TM gap above band 5 of a rectangular photonic crystal of round rods, with plane group p2mm

Light in the plane of an infinite crystal obeys −∇²E = (2πν)² εE, for the field perpendicular to the plane, where ν is 1 over the vacuum wavelength. The cell is spanned by perpendicular vectors of lengths 1 and 0.8. With centres in fractional coordinates, ε = 12 in a disc of radius 0.12 centred at (0, 0); ε = 12 in discs of radius 0.06 centred at (1/4, 1/4), (1/4, 3/4), (3/4, 1/4) and (3/4, 3/4); and ε = 2 elsewhere. Bound max ν₅(k) and min ν₆(k) over the Brillouin zone.

Bounds, including that on |k|, are rounded outwards (lower ones down, upper ones up). So are the percentages that bound gap/midgap, which come from the printed bounds on ν.

Wave vectors are listed in the reciprocal basis, so exp(2πi G·r) is periodic for integers G = (h, j), and |G|² = h² + 1.5625j². The discs fill f = π×0.12²/0.8 ≈ 0.05655 and 4×π×0.06²/0.8 ≈ 0.05655 of the cell. So ε has mean 3.131 and Fourier coefficients 10 × Σ f F S, where F = 2J₁(x)/x at x = 2π|G| × radius, and S is the mean of exp(−2πi G·r) over the centres. These are the first few, with each entry calculated from unrounded values:

G | G² | x | F | S | coefficient
(1, 0) | 1 | 0.75, 0.38 | 0.931, 0.982 | 1, 0 | 0.526
(0, 1) | 1.5625 | 0.94, 0.47 | 0.893, 0.972 | 1, 0 | 0.505
(1, 1) | 2.5625 | 1.21, 0.60 | 0.829, 0.955 | 1, 0 | 0.469
(2, 0) | 4 | 1.51, 0.75 | 0.741, 0.931 | 1, −1 | −0.107
(2, 1) | 5.5625 | 1.78, 0.89 | 0.654, 0.904 | 1, 0 | 0.370
(0, 2) | 6.25 | 1.88, 0.94 | 0.617, 0.893 | 1, −1 | −0.156
(1, 2) | 7.25 | 2.03, 1.02 | 0.566, 0.877 | 1, 0 | 0.320

Write [g] for a function's matrix in the kept plane waves. Ritz's method, with [ε], gives upper bounds. By Cauchy–Schwarz, multiplication by a positive g is at least the operator that is [1/g]⁻¹ on those waves and 0 on the rest. Apply that to g = c − ε, with a constant c > 12. The omitted waves then decouple and see ε = c. So replacing [ε] by c − [1/g]⁻¹ gives lower bounds, so long as each omitted wave has |k + G|² ≥ cν².

Symmetry and time reversal leave 1/4 of the zone, a quadrilateral with corners Γ = (0, 0), X = (1/2, 0), Y = (0, 1/2) and S = (1/2, 1/2). There |k| ≤ 0.8004, so c = (least omitted |G| − 0.8004)²/0.95², rounded down, serves up to ν = 0.95. Where a coarse search puts the edges:

waves | next G² | c | ν₅ at Γ | ν₆ at Y | time
15 | 6.25 | 3.2 | ≤ 0.791, no lower bound | ≤ 0.801, no lower bound | 5 ms
47 | 18.0625 | 13.1 | [0.601, 0.760] | [0.682, 0.786] | 11 ms
133 | 55.0625 | 48.5 | [0.7352, 0.7443] | [0.7746, 0.7790] | 40 ms
353 | 140.5625 | 135 | [0.7412, 0.7434] | [0.77755, 0.77834] | 0.3 s

With 353 waves, the symmetry points and corners have:

k | vacuum ν² | ν₅ | ν₆
Γ | 0, 1 (×2), 25/16 (×2), 41/16 (×4) | [0.741, 0.744] | [0.782, 0.783]
X | 1/4 (×2), 29/16 (×4) | [0.698, 0.701] | [0.832, 0.835]
Y | 0.39 (×2), 1.39 (×4) | [0.631, 0.633] | [0.777, 0.779]
S | 0.64 (×4), 2.64 (×4) | [0.712, 0.715] | [0.885, 0.888]

The quadratic form is convex in k. So on a triangle, the top Ritz value in the centre's five lowest states is greatest at a corner, and bounds ν₅ from above. Five triangles give ν₅ ≤ 0.7769:

corners | its ν there
Γ, (0, 1/4), (1/4, 1/4) | 0.7721, 0.7074, 0.6926
Γ, X, (1/4, 1/4) | 0.7769, 0.7190, 0.7003
(0, 1/4), Y, (1/4, 1/4) | 0.7089, 0.6477, 0.6949
(1/4, 1/4), Y, S | 0.6901, 0.6727, 0.7520
(1/4, 1/4), X, S | 0.6930, 0.7548, 0.7476

For ν₆, take the lower-bound form, replace it by its tangent in k at the centre, and add a large penalty, of rank five, on its own five lowest states there. The least eigenvalue is then at most ν₆², and concave in k, so it's least at a corner. Five triangles give ν₆ ≥ 0.7292:

corners | its ν there
Γ, (0, 1/4), (1/4, 1/4) | 0.7481, 0.8023, 0.8177
Γ, X, (1/4, 1/4) | 0.7327, 0.7941, 0.8290
(0, 1/4), Y, (1/4, 1/4) | 0.7993, 0.7478, 0.8234
(1/4, 1/4), Y, S | 0.8299, 0.7292, 0.8548
(1/4, 1/4), X, S | 0.8270, 0.7948, 0.8616

Now bisect the worst cell repeatedly, each half keeping its parent's bound if that is better.

triangles | max ν₅ ≤ | min ν₆ ≥ | gap/midgap ≥ | time
2 + 2 | 0.8255 | 0.6935 | not proved | 0.1 s
5 + 5 | 0.7769 | 0.7292 | not proved | 0.5 s
20 + 20 | 0.7439 | 0.7744 | 4.0% | 2.1 s
80 + 80 | 0.7434 | 0.7775 | 4.4% | 9.5 s

So 0.7434 < ν < 0.7775 has no TM mode. Conversely ν₅ ≥ 0.7412 at Γ and ν₆ ≤ 0.77834 at Y, which encloses both edges and limits the ratio to 4.9%. Before rounding, the cutoff's uncertainty in those two levels makes up nearly all of the enclosures' combined width. Those two Ritz states hold 74% and 28% of their electric energy where ε = 12.

TE modes fill this gap: band 4 runs from below 0.542 at S to above 0.816 at X.

With 147 waves and other sizes:

radius | max ν₅ | min ν₆
0.105, 0.045 | [0.808, 0.831] | [0.802, 0.807]
0.115, 0.055 | [0.759, 0.777] | [0.783, 0.788]
0.125, 0.065 | [0.704, 0.716] | [0.759, 0.767]
0.135, 0.075 | [0.657, 0.668] | [0.732, 0.740]